Building the Kantorovich potential of four dipoles on 11 sites of a square lattice

A finite lattice model has four dipoles, at most one per site. The sites are A (2,0), B (0,1), C (1,1), D (2,1), E (3,1), F (0,2), G (1,2), H (2,2), J (0,3), K (1,3), L (2,3):

      A
  B C D E
  F G H
  J K L

The dipolar pair energy 400/r³ is rounded to w = 400, 141, 50, 36, 18, 15, 13, 9 at squared distances r² = 1, 2, 4, 5, 8, 9, 10, 13. The mean occupations are ρ = A 0.45, B 0.35, C 0.15, D 0.55, E 0.35, F 0.25, G 0.25, H 0.55, J 0.15, K 0.4, L 0.55. A plan is a mixture of configurations (lists of occupied sites) with these means, and V is the least mean repulsion of any plan. No quantum state with these occupations has less.

The pair energies are
   B   C   D   E   F   G   H   J   K   L
A 36 141 400 141  18  36  50   9  13  15
B    400  50  15 400 141  36  50  36  18
C        400  50 141 400 141  36  50  36
D            400  36 141 400  18  36  50
E                 13  36 141   9  18  36
F                    400  50 400 141  36
G                        400 141 400 141
H                             36 141 400
J                                400  50
K                                    400

Given any potential u on the sites, call a configuration's repulsion minus its sum of u its net energy. If c is the lowest of the 330 net energies, averaging gives V ≥ c + Σ u_i ρ_i. Start from u = 0. The lowest configurations are ABJL, BEJL, so V ≥ c = 36 + 9 + 15 + 50 + 18 + 50 = 178.

If every lowest configuration has at most k dipoles in a set S, but ρ(S) > k, raising u on S by δ gains δ(ρ(S) − k), until a fuller configuration ties. Each step scans many sets for an S with a large gain. It lists the configurations that are lowest, then one that ties with them soonest and its present net energy. A site written twice counts double, and is raised by 2δ.
1. S = DEGHKL has ρ = 2.65 but gets at most 2 from ABJL, BEJL. BEGL has 3 there, at 387, so δ = 209. Now u = (0, 0, 0, 209, 209, 0, 209, 209, 0, 209, 209), c = −240, V ≥ 313.85.
2. S = CDFGH has ρ = 1.75 but gets at most 1 from BEGL, BEHK, BEJL. EFHK has 2 there, at 504 − 209 − 209 − 209 = −123, so δ = 117. Now u = (0, 0, 117, 326, 209, 117, 326, 326, 0, 209, 209), c = −357, V ≥ 401.6.
3. S = ADH has ρ = 1.55 but gets at most 1 from BEGL, BEHK, EFHK. AEHK has 2 there, at 504 − 209 − 326 − 209 = −240, so δ = 117. Now u = (117, 0, 117, 443, 209, 117, 326, 443, 0, 209, 209), c = −474, V ≥ 465.95.
4. S = ACDHL has ρ = 2.25 but gets at most 2 from AEHK, BEHK, EFHK. ACHK has 3 there, at 536 − 117 − 117 − 443 − 209 = −350, so δ = 124. Now u = (241, 0, 241, 567, 209, 117, 326, 567, 0, 209, 333), c = −722, V ≥ 496.95.
5. S = BCDEFGHJKL has ρ = 3.55 but gets 3 from ACHK, AEHK. BDGL has 4 there, at 541 − 567 − 326 − 333 = −685, so δ = 37. Now u = (241, 37, 278, 604, 246, 154, 363, 604, 37, 246, 370), c = −833, V ≥ 517.3.
6. S = ABCDEFJKL has ρ = 3.2 but gets 3 from ACHK, AEHK, BDGL, CEHK, DGJL. ADFL has 4 there, at 555 − 241 − 604 − 154 − 370 = −814, so δ = 19. Now u = (260, 56, 297, 623, 265, 173, 363, 604, 56, 265, 389), c = −890, V ≥ 521.1.
7. S = HL has ρ = 1.1 but gets 1 from ACHK, ADFL, AEHK, BDGL, CEHK, DGJL. AFHL has 2 there, at 569 − 260 − 173 − 604 − 389 = −857, so δ = 33. Now u = (260, 56, 297, 623, 265, 173, 363, 637, 56, 265, 422), c = −923, V ≥ 524.4.
8. S = DH has ρ = 1.1 but gets 1 from ACHK, ADFL, AEHK, AFHL, BDGL, CEHK, DGJL. DFHK has 2 there, at 804 − 623 − 173 − 637 − 265 = −894, so δ = 29. Now u = (260, 56, 297, 652, 265, 173, 363, 666, 56, 265, 422), c = −952, V ≥ 527.3.
9. S = ABCDEHJL has ρ = 3.1 but gets at most 3 from ACHK, ADFL, AEHK, AFHL, BDGL, CEHK, DFHK, DGJL. BDJL has 4 there, at 236 − 56 − 652 − 56 − 422 = −950, so δ = 2. Now u = (262, 58, 299, 654, 267, 173, 363, 668, 58, 265, 424), c = −958, V ≥ 527.5.
10. S = DH has ρ = 1.1 but gets 1 from ACHK, ADFL, AEHK, AFHL, BDGL, BDJL, CEHK, DGJL. DFHK has 2 there, at 804 − 654 − 173 − 668 − 265 = −956, so δ = 2. Now u = (262, 58, 299, 656, 267, 173, 363, 670, 58, 265, 424), c = −960, V ≥ 527.7.
11. S = ABCDEFGHJ has ρ = 3.05 but gets 3 from ACHK, ADFL, AEHK, AFHL, BDGL, BDJL, CEHK, DFHK, DGJL. AEFH has 4 there, at 413 − 262 − 267 − 173 − 670 = −959, so δ = 1. Now u = (263, 59, 300, 657, 268, 174, 364, 671, 59, 265, 424), c = −963, V ≥ 527.75.
12. S = ABCDDEHHL has ρ = 4.05 but gets at most 4 from ACHK, ADFL, AEFH, AEHK, AFHL, BDGL, BDJL, CEHK, DFHK, DGJL. DFHL has 5 there, at 972 − 657 − 174 − 671 − 424 = −954, so δ = 9. Now u = (272, 68, 309, 675, 277, 174, 364, 689, 59, 265, 433), c = −999, V ≥ 528.2.
13. S = ACDEFGGHJJKL has ρ = 4.05 but gets 4 from ACHK, ADFL, AEFH, AEHK, AFHL, BDGL, BDJL, CEHK, DFHK, DFHL. DGJL has 6 there, at 541 − 675 − 364 − 59 − 433 = −990, so δ = 9/2 = 4.5. Now u = (276.5, 68, 313.5, 679.5, 281.5, 178.5, 373, 693.5, 68, 269.5, 437.5), c = −1017, V ≥ 528.425.

The lowest configurations can now be mixed into ρ, and such a plan attains the bound:
probability | configuration | repulsion | sum of u
0.225 | AEHK | 141 + 50 + 13 + 141 + 18 + 141 = 504 | 1521
0.225 | BDGL | 50 + 141 + 18 + 141 + 50 + 141 = 541 | 1558
0.125 | BDJL | 50 + 50 + 18 + 18 + 50 + 50 = 236 | 1253
0.075 | ACHK | 141 + 50 + 13 + 141 + 50 + 141 = 536 | 1553
0.075 | ADFL | 400 + 18 + 15 + 36 + 50 + 36 = 555 | 1572
0.075 | CEHK | 50 + 141 + 50 + 141 + 18 + 141 = 541 | 1558
0.075 | DFHL | 36 + 400 + 50 + 50 + 36 + 400 = 972 | 1989
0.05 | AEFH | 141 + 18 + 50 + 13 + 141 + 50 = 413 | 1430
0.025 | AFHL | 18 + 50 + 15 + 50 + 36 + 400 = 569 | 1586
0.025 | DFHK | 36 + 400 + 36 + 50 + 141 + 141 = 804 | 1821
0.025 | DGJL | 141 + 18 + 50 + 141 + 141 + 50 = 541 | 1558
Hence V = 0.225·504 + 0.225·541 + 0.125·236 + 0.075·536 + 0.075·555 + 0.075·541 + 0.075·972 + 0.05·413 + 0.025·569 + 0.025·804 + 0.025·541 = 528.425, which is 550.21 below the mean field, Σ_{i<j} w_ij ρ_i ρ_j ≈ 1078.63. Relative to that 550.21, the gap was 64% initially, 11% after step 3, 0.73% after step 7, 0.13% after step 10 and 0.041% after step 12.

An error in the potential leaves the bound valid, at this price:
change | a lowest configuration | change in c | change in Σ u_i ρ_i | loss
u_D + 5 | ADFL | −5 | 2.75 | 2.25
u_D − 5 | ACHK | 0 | −2.75 | 2.75
u_L + 5 | ADFL | −5 | 2.75 | 2.25
u_L − 5 | ACHK | 0 | −2.75 | 2.75
u_K + 5 | ACHK | −5 | 2 | 3
u_K − 5 | ADFL | 0 | −2 | 2
u_E + 5 | AEFH | −5 | 1.75 | 3.25
u_E − 5 | ACHK | 0 | −1.75 | 1.75